Deep tunnelling of CD₃ in acetyl isocyanate

The CD₃ group of acetyl isocyanate (SMILES CC(=O)N=C=O), with the dihedral O–C–N–C near 0°, turns about its C–C bond. In cm⁻¹, on 2π-periodic functions,

H = −2.86 d²/dφ² + V, V = 332(1 − cos 3φ)/2 − 5(1 − cos 6φ)/2.

V was fitted to MP2/def2-TZVP energies along a relaxed scan, and F = 2.86 comes from the reduced moment of inertia; the rounded numbers define H.

The ground state, of energy E₀, has period 2π/3. The lowest level whose state gains a phase exp(2πi/3) over that angle lies higher by δ. Bound δ without subtracting two energies. All claims are about this model, not about experiment.

Bounds on E₀, δ and the integrals M and R are rounded outwards (lower ones down, upper ones up), but the tabulated q± and ψ± to the nearest. Ratios, percentages and bounds on δ come from the printed numbers.

Put θ = 3φ, let ψ be the ground state, and write M = ∫ψ² dθ and R = ∫ψ⁻² dθ over one period. Write the other state as fψ, with f(θ + 2π) = exp(2πi/3)f(θ). Then δ = min 25.74∫ψ²|f′|²/∫ψ²|f|². Over any period f changes by √3|f|, so by Cauchy–Schwarz 3|f|² ≤ R∫ψ²|f′|², and δ ≥ 77.22/(MR). Since 4·5 < 332, V rises all the way from θ = 0 to π, and ψ falls. Now try f = 1 + (exp(2πi/3) − 1)t, with t(θ) = R⁻¹∫₀^θ ψ⁻². It has |f|² = 1 − 3t(1 − t), and ψ²t ≤ θ/R up to π, so ∫ψ²|f|² ≥ M − 3π²/R and δ ≤ 77.22/(MR − 3π²).

A rough E₀ is enough. With c = cos θ, exp(1.6c) has local energy 95.1056 − 124.816c + 70.8944c² ≥ 40.1, which is Barta's lower bound. The state cos^6(θ/2) has ⟨c⟩ = 6/7 and energy 25.74·6²/44 + 332/14 − 5·13/(7·8) ≈ 21.06 + 23.71 − 1.16. So 40.1 ≤ E₀ ≤ 43.7.

Start at the barrier top with ψ = 1, ψ′ = 0, and follow ψ″ = qψ, q = (V − E₀)/25.74, into the well. By Sturm's comparison a larger q makes ψ larger. On 6 steps of 30°, use q₊ = (max V − 40.1)/25.74 or q₋ = (min V − 43.7)/25.74, with values of ψ± at each step's end:

θ | V | q₋ | q₊ | ψ₋ | ψ₊
180° to 150° | 332.0 to 308.5 | 10.29 | 11.34 | 2.77 | 3.00
150° to 120° | 308.5 to 245.3 | 7.830 | 10.43 | 12.4 | 16.1
120° to 90° | 245.3 to 161.0 | 4.557 | 7.970 | 43.3 | 75.6
90° to 60° | 161.0 to 79.3 | 1.381 | 4.697 | 105 | 268
60° to 30° | 79.3 to 21.0 | −0.8823 | 1.521 | 166 | 661
30° to 0° | 21.0 to 0.0 | −1.698 | −0.7424 | held | 1080

The first entries are cosh(3.207π/6) and cosh(3.368π/6). ψ₋ is held constant from the step on which it would turn down, since the true ψ keeps rising. Integrating exactly, M ≤ 2∫ψ₊² ≤ 1090000 and R ≤ 2∫ψ₋⁻² ≤ 0.627, which already proves δ ≥ 0.000112 cm⁻¹. The table refines the steps, and its starred rows use 43.417 ≤ E₀ ≤ 43.418, from 9 plane waves and a Schur complement.

steps | M | R | δ | upper/lower | time
6 | [55700, 1090000] | [0.594, 0.627] | [0.000112, 0.00234] | 21 | 4 ms
20 | [168000, 454000] | [0.5964, 0.6052] | [0.000281, 0.000771] | 2.7 | 3 ms
100 | [237000, 329000] | [0.5976, 0.6024] | [0.000389, 0.000546] | 1.40 | 10 ms
500 | [253000, 308000] | [0.5979, 0.6020] | [0.000416, 0.000511] | 1.23 | 40 ms
2500 | [256000, 304000] | [0.5980, 0.6020] | [0.000421, 0.000505] | 1.20 | 200 ms
2500* | [260100, 262000] | [0.601574, 0.601613] | [0.0004899, 0.0004937] | 1.0078 | 200 ms
20000* | [260950, 261180] | [0.6015907, 0.6015964] | [0.00049145, 0.00049199] | 1.0011 | 1.2 s

At 2500 steps the rough E₀ accounts for 96% of ln(upper/lower). In the end E₀ is known to 0.001 cm⁻¹ and δ to 5.4×10⁻⁷, or 0.11% of itself; subtraction would need both levels to 9 digits (uncertified, it gives 0.00049168). Half a tunnelling period of the CD₃ group in acetyl isocyanate is about 3.4×10⁻⁸ s. Mathieu's deep-well formula 154.44·√(2/π)·s^(3/4)·exp(−4√s), with s = 332/25.74 ≈ 12.8982 and the term −5(1 − cos 6φ)/2 ignored, gives 0.000484, or 0.985 times the lower bound.

Gaps and ratios use the printed bounds unless stated. Intermediate decimals and uncertified values are each rounded from full precision. The final bounds are the row with 20000 steps, and the worked staircase is the first row.